A one-dimensional cluster A₂B₂ with contact forces

The real line holds two bosons A of mass 2 and two bosons B of mass 1. H = Σpᵢ²/2mᵢ + Σgᵢⱼδ(xᵢ − xⱼ) over six pairs (ħ = 1), where g(AA) = −3, g(AB) = −1 and g(BB) = −2. Is A₂B₂ stable, and where is the bottom E of its spectrum?

Decimal bounds, including those on the margin of stability, are rounded outwards (lower ones down, upper ones up). Percentages come from the printed bounds.

A pair of reduced mass μ has the cusp exp(−κ|x|), with κ = −μg: κ(AA) = 3 × 1 = 3, κ(AB) = 1 × 2/3 = 2/3 and κ(BB) = 2 × 1/2 = 1. So A₂ is bound at −½ × 3 × 3 = −9/2, AB is bound at −½ × 2/3 × 1 = −1/3 and B₂ is bound at −½ × 1 × 2 = −1.

Hall–Post: the internal kinetic energy is the sum of the pairs' relative ones with weights (mᵢ + mⱼ)/6, and each weight divides that pair's energy. That gives E ≥ −(9/2)/(2/3) − 4 × (1/3)/(1/2) − 1/(1/3) = −149/12 ≥ −12.4167.

Barta: E is at least the least Hψ/ψ of any positive ψ. The product ψ of the six cusps cancels every δ, and decays in each gap at the rate a = Σκ of the pairs spanning it. With vᵢ = −∂ᵢ ln ψ/mᵢ, the four orderings up to reflection have
ordering | a | v | Hψ/ψ = −Σ½mv² | probability
AABB | 13/3, 8/3, 7/3 | −13/6, 5/6, 1/3, 7/3 | −169/36 − 25/36 − 1/18 − 49/18 = −49/6 | 91/191
ABAB | 13/3, 16/3, 7/3 | −13/6, −1, 3/2, 7/3 | −169/36 − 1/2 − 9/4 − 49/18 = −61/6 | 91/382
ABBA | 13/3, 16/3, 13/3 | −13/6, −1, 1, 13/6 | −169/36 − 1/2 − 1/2 − 169/36 = −187/18 | 49/764
BAAB | 7/3, 16/3, 7/3 | −7/3, −3/2, 3/2, 7/3 | −49/18 − 9/4 − 9/4 − 49/18 = −179/18 | 169/764
The least value, in ABBA, proves E ≥ −187/18 ≥ −10.3889. The probabilities go as 1/Πa, halved for ABBA and BAAB with no separate mirror image, and averaging gives E ≤ −10519/1146 ≤ −9.1788.

The v need not be a gradient. Squaring ∂ᵢ + mᵢvᵢ proves E ≥ −max Σ½mv² whenever the separation speeds of two neighbours, before and after their exchange, add up to at least −2g: 6 for AA, 2 for AB and 4 for BB. The optimum rounds to this, with v reversed and negated in mirror images.
ordering | v | Σ½mv²
AABB | −2.29, 0.71, 0.58, 2.58 | 9.2446
ABAB | −2.11, −0.79, 1.34, 2.31 | 9.2278
ABBA | −2.03, −1, 1, 2.03 | 9.2418
BAAB | −2.18, −1.5, 1.5, 2.18 | 9.2524
In AABB, for instance, AA has 2 × 3 = 6, AB has −0.13 + 2.13 = 2 with ABAB and BB has 2 × 2 = 4. Hence E ≥ −9.2524.

For an upper bound, let the rate in a gap depend freely on the two groups that it separates: a = 4.4 for A–AB₂, 2.4 for B–A₂B, 2.9 for A₂–B₂ and 5.2 for AB–AB.
ordering | probability | v | Σ½mv² | contacts Σga
AABB | 0.4502 | −2.2, 0.75, 0.5, 2.4 | 8.408 | −13.2 − 2.9 − 4.8 = −20.9
ABAB | 0.2511 | −2.2, −0.8, 1.4, 2.4 | 10.00 | −4.4 − 5.2 − 2.4 = −12
ABBA | 0.0685 | −2.2, −0.8, 0.8, 2.2 | 10.32 | −4.4 − 10.4 − 4.4 = −19.2
BAAB | 0.2302 | −2.4, −1.4, 1.4, 2.4 | 9.680 | −2.4 − 15.6 − 2.4 = −20.4
The unrounded entries give E ≤ −9.2024, and sums of 3, 8 and 24 such functions, with identical particles told apart and then symmetrized, give −9.2134, −9.2217 and −9.2242 (1.1 s).

Against E ≤ −9.2242, relative gaps are 35% for Hall–Post, 13% for Barta and 0.19% for the unrounded v, whose bound is −9.2420 (10 ms). Uncertified, the optimum's multipliers (and the trial state) give probability 0.413 (0.431) to AABB, 0.261 (0.253) to ABAB and 0.252 (0.244) to BAAB, the trial state's three likeliest orderings, while ⟨δ⟩ is 3.20 (3.19) for AA, 1.50 (1.50) for AB and 1.44 (1.43) for BB.

The same bound on the fragments gives thresholds of at least −5.7933 for B + A₂B, −11/2 for A₂ + B₂, at least −2.1672 for A + AB₂ and −2/3 for AB + AB. So A₂B₂ is stable, by at least 3.4309, or about 37% of |E|.